Bounds on the addition energy of a seven-site cluster with 12 bonds in the extended Hubbard model

The seven sites have one orbital each, and the 12 bonds are 1–2–3–4–5, 6–7, 1–5, 1–6, 1–7, 2–6, 2–7, 3–6 and 3–7. The Hamiltonian is H = −t Σ hᵢⱼ + U Σ nᵢ↑nᵢ↓ + V Σ (nᵢ − 1)(nⱼ − 1), where hᵢⱼ = Σσ (c†ᵢσ cⱼσ + h.c.) hops along a bond. Here t = −1, U = 2 and V = 0.5 on the bonds, so energies are in units of |t|.

E(N) is the lowest energy of this finite lattice model with N electrons and any spin. We bound Δ = E(5) + E(3) − 2E(4).

Bounds are rounded outwards (lower ones down, upper ones up). Differences and percentages come from the printed numbers.

The one-electron levels are −1.889, −1.618, −1 (twice), 0.618, 1.125 and 3.764, so four free electrons close a shell below a gap of 0.618. The interaction alone is least for occupations such as 1110000, 1111000 and 1111010, with 3, 4 and 5 electrons.

energy | N = 3 | N = 4 | N = 5 | second difference
free electrons | −5.396 | −7.014 | −8.014 | 0.618
least interaction energy | 1 | 0.5 | 0 | 0
best determinant found (upper bounds) | −3.316 | −5.133 | −6.558 | 0.392
numerical eigenvector (upper bounds) | −3.414 | −5.251 | −6.724 | 0.364

The numerical eigenvectors have spins 1/2, 1 and 1/2. To prove Δ > 0, lower bounds on E(3) and E(5) must add up to more than 2×(−5.251) = −10.502. For each N we minimize ⟨H⟩ over moments for which ⟨A†B⟩ is a positive semidefinite matrix and ⟨A†(Σnᵢ − N)⟩ = 0, averaging over the 12 permutations of the sites that preserve H, and verify the dual solution in interval arithmetic. For N = 3 and 5 every multiplet has a member with total Sᶻ = ½, so that is fixed too. Operators that lead to an impossible sector are set to annihilate the state. Rung 0 draws A and B from 1, cᵢσ, nᵢ, nᵢ↑nᵢ↓, cᵢ↑cᵢ↓ and the spins Sᵢ, and each later rung adds a family, all together with adjoints, spin-rotated images and i ↔ j.

rung | added | most moments | seconds | E(3) ≥ | E(4) ≥ | E(5) ≥ | Δ ≥ | Δ ≤
0 | – | 91 | 0.2 | −4.138 | −6.227 | −7.928 | −1.564 | 2.316
1 | nᵢ↓cᵢ↑ on the 7 sites | 127 | 0.2 | −3.870 | −5.876 | −7.404 | −0.772 | 1.614
2 | c†c and cc on all 21 pairs (the D, Q and G conditions) | 409 | 1.8 | −3.415 | −5.295 | −6.760 | 0.327 | 0.452
3 | Sᶻᵢcⱼ↑ + S⁻ᵢcⱼ↓ on the 12 bonds | 513 | 2.5 | −3.415 | −5.289 | −6.756 | 0.331 | 0.440
4 | nᵢcⱼ↑ on the 12 bonds | 694 | 3.7 | −3.415 | −5.285 | −6.750 | 0.337 | 0.432
5 | c†ⱼ↓cᵢ↑cᵢ↓ on the 12 bonds | 929 | 5.5 | −3.415 | −5.279 | −6.745 | 0.342 | 0.420
6 | Sᶻᵢcₖ↑ + S⁻ᵢcₖ↓ on the 9 pairs i, k two bonds apart | 1183 | 13 | −3.415 | −5.272 | −6.741 | 0.346 | 0.406

Rung 2 is the first to prove Δ > 0. By the last, four electrons are favoured over both 3 and 5 for every chemical potential between −5.251 + 3.415 = −1.836 and −6.741 + 5.251 = −1.490. The last brackets on the three energies are 0.001, 0.021 and 0.017 wide, which makes that on Δ 0.060 wide, or 16% of the trial states' |Δ|.

Rung 6 gives these bounds when it is told less about the sector.

rung 6 with | E(3) ≥ | E(4) ≥ | E(5) ≥ | Δ ≥ | Δ ≤
no condition on Sᶻ | −3.418 | −5.272 | −6.747 | 0.337 | 0.406
only ⟨Σnᵢ⟩ = N | −3.420 | −5.274 | −6.751 | 0.331 | 0.410

These are some of the last rung's uncertified moments, with the symmetry-averaged trial states' in brackets.

moment | N = 3 | N = 4 | N = 5
⟨n₁⟩ | 0.823 (0.823) | 0.763 (0.759) | 0.931 (0.949)
⟨n₂⟩ | 0.201 (0.201) | 0.534 (0.540) | 0.577 (0.557)
⟨n₄⟩ | 0.376 (0.376) | 0.436 (0.432) | 0.704 (0.716)
Σ⟨nᵢ↑nᵢ↓⟩ | 0.275 (0.275) | 0.240 (0.249) | 0.552 (0.593)

Around other electron numbers, rung 6 gives:

N | E(N) ≥ | E(N) ≤ | Δ ≥ | trial Δ | Δ ≤
2 | −1.090 | −1.089 | – | – | –
3 | −3.415 | −3.414 | 0.466 | 0.488 | 0.490
4 | −5.272 | −5.251 | 0.346 | 0.364 | 0.406
5 | −6.741 | −6.724 | 0.384 | 0.413 | 0.447
6 | −7.792 | −7.784 | 1.276 | 1.300 | 1.316
7 | −7.551 | −7.544 | 0.489 | 0.501 | 0.515
8 | −6.807 | −6.803 | – | – | –